Building the Kantorovich potential of seven electrons on 13 sites of a square lattice

A finite lattice model has seven electrons, at most one per site. The sites are A (1,0), B (2,0), C (0,1), D (1,1), E (2,1), F (0,2), G (1,2), H (2,2), J (3,2), K (0,3), L (1,3), M (2,3), P (3,3):

    A B
  C D E
  F G H J
  K L M P

The softened Coulomb pair energy 500/√(r² + 9) is rounded to w = 158, 151, 139, 134, 121, 118, 115, 107 at squared distances r² = 1, 2, 4, 5, 8, 9, 10, 13. The mean occupations are ρ = A 0.8, B 0.8, C 0.4, D 0.6, E 0.8, F 0.4, G 0.2, H 0.2, J 0.4, K 0.8, L 0.8, M 0.6, P 0.2. A plan is a mixture of configurations (lists of occupied sites) with these means, and V is the least mean repulsion of any plan. No quantum state with these occupations has less.

The pair energies are
    B   C   D   E   F   G   H   J   K   L   M   P
A 158 151 158 151 134 139 134 121 115 118 115 107
B     134 151 158 121 134 139 134 107 115 118 115
C         158 139 158 151 134 115 139 134 121 107
D             158 151 158 151 134 134 139 134 121
E                 134 151 158 151 121 134 139 134
F                     158 139 118 158 151 134 115
G                         158 139 151 158 151 134
H                             158 134 151 158 151
J                                 115 134 151 158
K                                     158 139 118
L                                         158 139
M                                             158

Given any potential u on the sites, call a configuration's repulsion minus its sum of u its net energy. If c is the lowest of the 1716 net energies, averaging gives V ≥ c + Σ u_i ρ_i. Start from the Hartree potential Σ_{j≠i} w_ij ρ_j, rounded: u = A 836, B 825, C 913, D 936, E 888, F 922, G 1009, H 992, J 879, K 810, L 855, M 871, P 867. The lowest is CDFGHJP, with c = 2966 − 913 − 936 − 922 − 1009 − 992 − 879 − 867 = −3552, so V ≥ −3552 + 6114.6 = 2562.6.

If every lowest configuration has at most k electrons in a set S, but ρ(S) > k, raising u on S by δ gains δ(ρ(S) − k), until a fuller configuration ties. Each step scans many sets for an S with a large gain. It lists the configurations that are lowest, then one that ties with them soonest and its present net energy.
1. S = ABDEJKLM has ρ = 5.6 but gets 2 from CDFGHJP. ADFGHJP has 3 there, at 2936 − 836 − 936 − 922 − 1009 − 992 − 879 − 867 = −3505, so δ = 47. Now u = (883, 872, 913, 983, 935, 922, 1009, 992, 926, 857, 902, 918, 867), c = −3646, V ≥ 2731.8.
2. S = ABEFKLMP has ρ = 5.2 but gets at most 3 from ADFGHJP, CDFGHJP. ADFGJMP has 4 there, at 2888 − 883 − 983 − 922 − 1009 − 926 − 918 − 867 = −3620, so δ = 26. Now u = (909, 898, 913, 983, 961, 948, 1009, 992, 926, 883, 928, 944, 893), c = −3724, V ≥ 2789.
3. S = ABCDEJKLM has ρ = 6 but gets at most 4 from ADFGHJP, ADFGJMP. ABDGJKM has 6 there, at 2856 − 909 − 898 − 983 − 1009 − 926 − 883 − 944 = −3696, so δ = 28/2 = 14. Now u = (923, 912, 927, 997, 975, 948, 1009, 992, 940, 897, 942, 958, 893), c = −3780, V ≥ 2817.
4. S = ABCDEFGHKL has ρ = 5.8 but gets at most 5 from ABDGJKM, ADFGJMP. ABFGHJK has 6 there, at 2864 − 923 − 912 − 948 − 1009 − 992 − 940 − 897 = −3757, so δ = 23. Now u = (946, 935, 950, 1020, 998, 971, 1032, 1015, 940, 920, 965, 958, 893), c = −3895, V ≥ 2835.4.
5. S = ABCEKLM has ρ = 5 but gets at most 4 from ABDGJKM, ABFGHJK. ABCGJKM has 5 there, at 2798 − 946 − 935 − 950 − 1032 − 940 − 920 − 958 = −3883, so δ = 12. Now u = (958, 947, 962, 1020, 1010, 971, 1032, 1015, 940, 932, 977, 970, 893), c = −3943, V ≥ 2847.4.
6. S = CDFKLP has ρ = 3.2 but gets 2 from ABCGJKM, ABDGJKM. ABDFJKM has 3 there, at 2800 − 958 − 947 − 1020 − 971 − 940 − 932 − 970 = −3938, so δ = 5. Now u = (958, 947, 967, 1025, 1010, 976, 1032, 1015, 940, 937, 982, 970, 898), c = −3953, V ≥ 2853.4.
7. S = AEFHL has ρ = 3 but gets at most 2 from ABCGJKM, ABDFJKM, ABDGJKM, ABDJKLM, BCDEKLP. ABDEKLM has 3 there, at 2878 − 958 − 947 − 1025 − 1010 − 937 − 982 − 970 = −3951, so δ = 2. Now u = (960, 947, 967, 1025, 1012, 978, 1032, 1017, 940, 937, 984, 970, 898), c = −3957, V ≥ 2855.4.
8. S = EGHJL has ρ = 2.4 but gets at most 2 from ABDEKLM, ABDFJKM, ABDFJLM, ABDJKLM, ABEFHKM, ADEFJKM, BCDEKLP. ABDGJKL has 3 there, at 2870 − 960 − 947 − 1025 − 1032 − 940 − 937 − 984 = −3955, so δ = 2. Now u = (960, 947, 967, 1025, 1014, 978, 1034, 1019, 942, 937, 986, 970, 898), c = −3961, V ≥ 2856.2.
9. S = AC has ρ = 1.2 but gets 1 from ABDEKLM, ABDFJLM, ABDGJKL, ABDJKLM, ABEFHKM, ABEGKLP, ADEFJKM, ADEGJKL, BCDEKLP. ABCHJKL has 2 there, at 2798 − 960 − 947 − 967 − 1019 − 942 − 937 − 986 = −3960, so δ = 1. Now u = (961, 947, 968, 1025, 1014, 978, 1034, 1019, 942, 937, 986, 970, 898), c = −3962, V ≥ 2856.4.
10. S = CFGKLM has ρ = 3.2 but gets 3 from ABCHJKL, ABDEKLM, ABDFJLM, ABDGJKL, ABDJKLM, ABEFHKM, ABEGKLP, ACEHJKL, ADEFJKM, ADEGJKL, BCDEKLP. ABCEKLM has 4 there, at 2822 − 961 − 947 − 968 − 1014 − 937 − 986 − 970 = −3961, so δ = 1. Now u = (961, 947, 969, 1025, 1014, 979, 1035, 1019, 942, 938, 987, 971, 898), c = −3965, V ≥ 2856.6.

The lowest configurations can now be mixed into ρ, and such a plan attains the bound:
probability | configuration | repulsion | sum of u
0.2 | BCDEKLP | 2813 | 6778
0.1 | ABCEKLM | 2822 | 6787
0.1 | ABDEKLM | 2878 | 6843
0.1 | ABDFJLM | 2847 | 6812
0.1 | ABDGJKL | 2870 | 6835
0.1 | ABEFGLM | 2929 | 6894
0.1 | ABEFHKM | 2864 | 6829
0.1 | ACEHJKL | 2865 | 6830
0.1 | ADEFJKM | 2865 | 6830
Hence V = 0.2·2813 + 0.1·2822 + 0.1·2878 + 0.1·2847 + 0.1·2870 + 0.1·2929 + 0.1·2864 + 0.1·2865 + 0.1·2865 = 2856.6, which is 200.68 below the mean field, Σ_{i<j} w_ij ρ_i ρ_j = 3057.28. Relative to that 200.68, the gap was 147% initially, 34% after step 2, 4.6% after step 5, 0.20% after step 8 and 0.10% after step 9.

Since c doesn't depend on ρ, the same u is a tangent bound for every other density:
charge moved | tangent bound | exact | an optimal plan
0.2 from A to B | 2856.6 − 0.2·14 = 2853.8 | 2854.8 | 0.2 ABDFJLM + 0.2 ABEFHKM + 0.2 ABEGKLM + 0.2 BCDEJKL + 0.2 BCDEKLP
0.2 from E to A | 2856.6 − 0.2·53 = 2846 | 2847.2 | 0.2 ABCEKLM + 0.2 ABCEKLP + 0.2 ABDFHLM + 0.2 ABDGJKL + 0.2 ADEFJKM
0.2 from M to E | 2856.6 + 0.2·43 = 2865.2 | 2867.8 | 0.2 ABDEKLM + 0.2 ABEFGLP + 0.2 ABEFHKM + 0.2 ACDEJKL + 0.2 BCDEJKL
0.2 from M to L | 2856.6 + 0.2·16 = 2859.8 | 2861 | 0.2 ABCEKLM + 0.2 ABDFHLM + 0.2 ABEFJKL + 0.2 ADEGJKL + 0.2 BCDEKLP